A quadrilateral in the magnetic field B = 3

The vertices are (0, 0), (6, 1), (5, 2) and (3, 3). Bound the lowest eigenvalue λ₁ of the continuum (−i∇ − A)², with curl A = B and hard walls.

Bounds, including that on |A|, are rounded outwards (lower ones down, upper ones up). Percentages come from the printed bounds.

The flux is 3×8/2π = 3.82 quanta. Take A = B(0.1x − 0.8y + 1, 0.2x − 0.1y − 0.4).

corner | A/B | squared
(0, 0) | (1, −0.4) | 1.16
(6, 1) | (0.8, 0.7) | 1.13
(5, 2) | (−0.1, 0.4) | 0.17
(3, 3) | (−1.1, −0.1) | 1.22

So |A| ≤ 1.11B, and by the triangle inequality no √λₙ moves faster than 1.11 per unit of B. If the bound so carried for level n exceeds Ritz value n − 1, Lehmann–Goerisch restores tight lower bounds below n. Each step thus spends at least one level. At B = 0, where Lehmann–Goerisch starts the chain from Liu's bound on a higher level, 3.3045 ≤ λ₁ ≤ 3.3046. Each row carries one bound to the next field, checks it against the Ritz value below it, and encloses λ₁ there.

at the old B | new B | carried bound | Ritz | λ₁
λ₃₀ ≥ 59.35 | 0.02 | (√59.35 − 0.0222)² ≥ 59.00 | λ₂₉ ≤ 57.43 | 3.304 to 3.305
λ₂₆ ≥ 51.71 | 0.04 | (√51.71 − 0.0222)² ≥ 51.39 | λ₂₅ ≤ 50.81 | 3.304 to 3.305
λ₂₅ ≥ 49.86 | 0.06 | (√49.86 − 0.0222)² ≥ 49.54 | λ₂₄ ≤ 48.52 | 3.304 to 3.305
λ₂₃ ≥ 46.35 | 0.08 | (√46.35 − 0.0222)² ≥ 46.04 | λ₂₂ ≤ 45.00 | 3.305 to 3.306
λ₂₂ ≥ 44.53 | 0.1 | (√44.53 − 0.0222)² ≥ 44.23 | λ₂₁ ≤ 42.71 | 3.305 to 3.306
λ₂₁ ≥ 42.30 | 0.14 | (√42.30 − 0.0444)² ≥ 41.72 | λ₂₀ ≤ 40.93 | 3.306 to 3.307
λ₁₉ ≥ 39.96 | 0.2 | (√39.96 − 0.0666)² ≥ 39.12 | λ₁₈ ≤ 38.07 | 3.308 to 3.309
λ₁₈ ≥ 37.72 | 0.36 | (√37.72 − 0.1776)² ≥ 35.57 | λ₁₇ ≤ 34.96 | 3.316 to 3.317
λ₁₇ ≥ 34.63 | 0.38 | (√34.63 − 0.0222)² ≥ 34.36 | λ₁₆ ≤ 33.87 | 3.318 to 3.319
λ₁₆ ≥ 33.64 | 0.52 | (√33.64 − 0.1554)² ≥ 31.86 | λ₁₅ ≤ 31.67 | 3.330 to 3.331
λ₁₄ ≥ 30.75 | 0.66 | (√30.75 − 0.1554)² ≥ 29.05 | λ₁₃ ≤ 28.66 | 3.345 to 3.347
λ₁₃ ≥ 28.48 | 0.82 | (√28.48 − 0.1776)² ≥ 26.61 | λ₁₂ ≤ 26.37 | 3.368 to 3.369
λ₁₂ ≥ 26.22 | 1.02 | (√26.22 − 0.222)² ≥ 23.99 | λ₁₁ ≤ 23.79 | 3.403 to 3.404
λ₁₀ ≥ 23.29 | 1.26 | (√23.29 − 0.2664)² ≥ 20.78 | λ₉ ≤ 20.58 | 3.454 to 3.455
λ₉ ≥ 20.52 | 1.44 | (√20.52 − 0.1998)² ≥ 18.74 | λ₈ ≤ 18.54 | 3.500 to 3.501
λ₈ ≥ 18.49 | 1.56 | (√18.49 − 0.1332)² ≥ 17.36 | λ₇ ≤ 17.19 | 3.534 to 3.535
λ₇ ≥ 17.16 | 1.82 | (√17.16 − 0.2886)² ≥ 14.85 | λ₆ ≤ 14.64 | 3.615 to 3.616
λ₆ ≥ 14.62 | 2.06 | (√14.62 − 0.2664)² ≥ 12.65 | λ₅ ≤ 12.45 | 3.701 to 3.702
λ₅ ≥ 12.43 | 2.24 | (√12.43 − 0.1998)² ≥ 11.06 | λ₄ ≤ 10.94 | 3.772 to 3.773
λ₄ ≥ 10.91 | 2.62 | (√10.91 − 0.4218)² ≥ 8.301 | λ₃ ≤ 8.212 | 3.940 to 3.941
λ₃ ≥ 8.202 | 2.98 | (√8.202 − 0.3996)² ≥ 6.072 | λ₂ ≤ 5.973 | 4.119 to 4.120
λ₂ ≥ 5.969 | 3 | (√5.969 − 0.0222)² ≥ 5.861 | λ₁ ≤ 4.131 | 4.13026 to 4.13030

After 22 steps with 596 quintic functions (8.7 s), 4.13026 ≤ λ₁ ≤ 4.13030, a width of 0.0048% of the magnetic shift, which is about 4.13030 − 3.3045 = 0.8258. The Landau bound λ₁ ≥ B reaches 73% of λ₁, and the diamagnetic bound, which is the field-free 3.3045, reaches 80%. Uncertified, the field-free state has the position covariance C ≈ [0.344, 0.035; 0.035, 0.151], so its shift B² det C/tr C ≈ 0.922 in the best linear gauge is 1.12 times the true one.